Relaxation rate of a birth–death process with cooperatively repressed production

A count n = 0, 1, 2, … rises by one at rate b(n) = n + 50/(n² + 36) (division + cooperatively repressed production) and falls by one at rate d(n) = 3n (decay). Bound the generator's gap Δ, with no cut-off on n.

Bounds are rounded outwards (lower ones down, upper ones up), and the constant B in Hardy's inequality is rounded up. Percentages come from the printed bounds.

For any observable f, the differences f(n+1) − f(n) decay under a tridiagonal matrix whose row n is −d(n), a(n) = b(n) + d(n+1), −b(n+1). Constants drop out, so its lowest level is Δ. A positive trial vector with successive ratios v(n) gives Chen's Barta-type bound Δ ≥ inf κ(n), κ = a(n) − d(n)/v(n−1) − b(n+1)v(n).
With v = 1, κ = (2n⁴ + 4n³ + 146n² + 244n + 2714)/[(n² + 36)(n² + 2n + 37)], and runs 2.04, 2.10, 77/36, 2.15, 2.14, 2.13, …. Its infimum is the limit n → ∞, so Δ ≥ 2.

From π(n+1)/π(n) = b(n)/d(n+1), the equilibrium π runs 0.5736, 0.2656, 0.1041, 0.0376, 0.0129, 0.0043, …, with median 0. Hardy's inequality gives Δ ≥ 1/(4B), where B is the largest product of a tail's probability and the resistance Σ1/(πb) between it and the median. From the unrounded π, the largest is 0.4264 × 1.255 for n ≥ 1. So Δ ≥ 1/(4 × 0.536) ≥ 0.466.

To force κ ≥ x, take p(n) = b(n+1)v(n) from the pivots p(n) = a(n) − x − b(n)d(n)/p(n−1):
n | b | d | a | p at x = 2.08, rounded down | at 2.09, up
0 | 25/18 | 0 | 79/18 | 2.308 | 2.299
1 | 87/37 | 3 | 309/37 | 3.215 | 3.194
2 | 3.25 | 6 | 12.25 | 4.104 | 4.055
3 | 37/9 | 9 | 145/9 | 5.015 | 4.897
4 | 129/26 | 12 | 519/26 | 6.009 | 5.714
5 | 355/61 | 15 | 1453/61 | 7.212 | 6.453
6 | 241/36 | 18 | 997/36 | 8.906 | 6.931
7 | 129/17 | 21 | 537/17 | 11.61 | 6.507
8 | 8.5 | 24 | 35.5 | – | 2.06
9 | 1103/117 | 27 | 4613/117 | – | −86.22
As p(7) ≥ (4/3)b(8), continue with v = 4/3. Then κ(8 + j) − 2.08 ≥ (125j⁵ + 5126j⁴ + 92909j³ + 896380j² + 4629172j + 10004200)/[300(j² + 16j + 100)(j² + 18j + 117)] ≥ 0, so Δ ≥ 2.08. The pivot −86.22 shows that a finite block has a level at or below 2.09, so Δ ≤ 2.09.

The same two tests, with x optimized:
pivots kept | tail v | Δ ≥ | Δ ≤ | width over the best upper bound | seconds
2 | 51/50 | 2.037 | 3.06 | 49% | 0.1
4 | 51/50 | 2.0769 | 2.30 | 11% | 0.2
6 | 51/50 | 2.0853 | 2.131 | 2.2% | 0.1
9 | 51/50 | 2.08683 | 2.0901 | 0.16% | 0.2
11 | 51/50 | 2.08691 | 2.08740 | 0.023% | 0.1
13 | 51/50 | 2.08693 | 2.08700 | 0.0034% | 0.1
15 | 51/50 | 2.08693 | 2.08695 | <0.001% | 0.2

So 2.08693 ≤ Δ ≤ 2.08695, a width of under 0.001% of the upper bound. Hardy reaches 22% of that bound, and v = 1 reaches 96%. The test function n has ⟨b⟩/Var n ≈ 2.02/0.966, about 1.00 times that bound (uncertified).